A moment bootstrap for the infinite-U Hubbard model on a two-dimensional net with hexagons and two sites per cell at n = 3/4

Spin-½ electrons move on an infinite two-dimensional lattice with sites A and B in each cell, and the operators c are projected so that no site is doubly occupied. Each cell's bonds, with the far end's cell offset in brackets, are of two types:
  α: A–B, B–A(1,0)
  β: A–A(1,1)
Coordination numbers are 4 for A, and 2 for B.

  H = −Σ_bonds t T_ij,

with T_ij = Σ_σ (c†_iσ c_jσ + h.c.) and n_i = n_i↑ + n_i↓. Here t = 1. There are n = 3/4 electrons per site, or 3/2 per cell, and e is the ground-state energy per site. Which families of operators raise the lower bound on e most?

Bounds on e are rounded outwards (lower ones down, upper ones up). Gaps and percentages come from the rounded bounds.

For any operators O_a, the matrix ⟨O_a† O_b⟩ is positive semidefinite. The expectation values (moments) of a ground state averaged over the symmetries of H obey this. So the least energy of all symmetric moments that do, and that have the given density, is a lower bound, which a sum of squares certifies. Sites are named by position, so B10 is site B of cell (1,0). The equations of motion
  [c↑(A11), H] = −[c↑(A00) + c↑(B01) + c↑(B11) + c↑(A22)] + 0.5 n(A11) [c↑(A00) + c↑(B01) + c↑(B11) + c↑(A22)] − (S(A11)·σ [c(A00) + c(B01) + c(B11) + c(A22)])↑,
  [c↑(B00), H] = −[c↑(A00) + c↑(A10)] + 0.5 n(B00) [c↑(A00) + c↑(A10)] − (S(B00)·σ [c(A00) + c(A10)])↑
suggest which O to try, with S_i the spin at i and σ the Pauli matrices.

Positive density matrices on single bonds, kept throughout, give e ≥ −0.8091. At that optimum the amplitudes g = ⟨c†_i↑ c_j↑⟩ around site A have Σg² = 2 × 0.1118² + 2 × 0.1809² ≈ 0.090, within Pauli's limit ⟨n↑⟩(1 − ⟨n↑⟩) = 0.319 × 0.681 ≈ 0.217. Operators are taken from windows: those of radius 0 to 5, counted in bonds, around the sites A00 A11 hold 2, 8, 18, 32, 50 and 72 sites. Taking as O every c_i and c†_i in the largest window gains nothing at this precision. That optimum has Σg² = 2 × 0.1118² + 2 × 0.1809² ≈ 0.090. The site is empty, spin up or spin down with probabilities 0.362, 0.319 and 0.319, and Cauchy–Schwarz limits Σg² to 0.362 × 0.319 ≈ 0.115.

Upper bounds come from trial states. Uncorrelated sites, filled at random, have energy 0. A Fermi sea with one fixed spin direction on each site (a net spin of 0.38 per site) gives e ≤ −0.5572. Separate strips holding 11/12 of the bonds, in matrix-product states of bond dimension 120, give e ≤ −0.5485. A gap is the distance from a lower bound to −0.5572, relative to the energy 0.5572 gained over the uncorrelated sites.

Each round now tries every remaining family and keeps the best. One-site operators fill the window of radius 2, and the others that of radius 1, which has 7 bonds. Here a pair i, j is a bond; a triple i, j, k is any three connected sites; l is two bonds from i; ñ_i = n_i − 2/3. Adjoints and all spin components are included. The 5-site ρ is the density matrix of the sites A00 B01 A11 B11 A22. A ground state also has ⟨[H, O]⟩ = 0, which is tried for number-conserving O of low degree whose equation needs no new moments. Trials above a size limit were skipped. Each entry is the rise of the rounded lower bound, in percent of the distance 0.2519 from −0.8091 to the upper bound, and 0 stands for anything under 0.05.
family | new moments at first | round 1 | round 2 | round 3 | round 4
{n_i, S_i, c†_i c_j} | 110 | 45.6 | kept | kept | kept
c_i c_j | 14 | 0 | 0.3 | 0 | 0
ñ_i c_j | 160 | 33.0 | 0.5 | 0 | 1.5
S_i c_j | 176 | 45.1 | 1.7 | 2.5 | 4.4
S_i S_j | 18 | 0 | 0 | 0 | 0
c†_i c_j c_k | 1029 | 19.9 | 3.2 | 3.2 | kept
c_i c_j c_k | 130 | 0 | 0 | 0 | 0.4
S_i c_l | 353 | 0 | 0 | 0 | not tried
5-site ρ | 193 | 37.4 | 4.2 | kept | kept
⟨[H, O]⟩ = 0 | 0 | no equations | no equations | no equations | no equations
Once c†_i c_j c_k is in, the gain from ñ_i c_j grows from 0% to 1.5%. Most of what S_i c_j offered in round 1 is also supplied by {n_i, S_i, c†_i c_j}. Most of what 5-site ρ offered in round 1 is also supplied by {n_i, S_i, c†_i c_j}.

In the ladder each row adds to those above it. The last columns are some uncertified means at one optimum. Sums and limits use their unrounded values.
added | moments | largest matrix | seconds for this solve alone | lower bound | gap | T_ij on α | T_ij on β | S_i·S_j on α | S_i·S_j on β | Σg² | its Cauchy–Schwarz limit
bonds only | 8 | 2 | <0.1 | −0.8091 | 45% | 0.447 | 0.724 | −0.154 | −0.076 | 0.090 | 0.115
c_i | 119 | 72 | 0.2 | −0.8091 | 45% | 0.447 | 0.724 | −0.127 | −0.070 | 0.090 | 0.115
{n_i, S_i, c†_i c_j} | 229 | 72 | 0.2 | −0.6943 | 25% | 0.450 | 0.488 | −0.039 | −0.032 | 0.055 | 0.110
5-site ρ | 402 | 72 | 0.3 | −0.6837 | 23% | 0.442 | 0.483 | −0.028 | −0.014 | 0.054 | 0.111
c†_i c_j c_k | 1345 | 144 | 4 | −0.6757 | 21% | 0.438 | 0.474 | −0.051 | −0.063 | 0.052 | 0.112
S_i c_j | 1586 | 158 | 9 | −0.6647 | 19% | 0.437 | 0.456 | −0.059 | −0.043 | 0.050 | 0.113
all the others at once | 2379 | 196 | 16 | −0.6614 | 19% | 0.438 | 0.446 | −0.071 | −0.052 | 0.049 | 0.112

From the bound −0.6647 after round 4, leaving out c†_i c_j c_k costs 0.0126; c_i costs 0.0119; S_i c_j costs 0.0110; 5-site ρ costs 0.0043; {n_i, S_i, c†_i c_j} costs next to nothing.

The gap 0.1042 of the best bound splits among the terms of H by the difference of their uncertified means:
term | coefficient per site | mean in the bound | in the best trial state | part of the gap
T_ij on α bonds | −1 | 0.438 | 0.337 | 0.101
T_ij on β bonds | −0.5 | 0.446 | 0.440 | 0.003

Result: −0.6614 ≤ e ≤ −0.5572, a gap of 19%.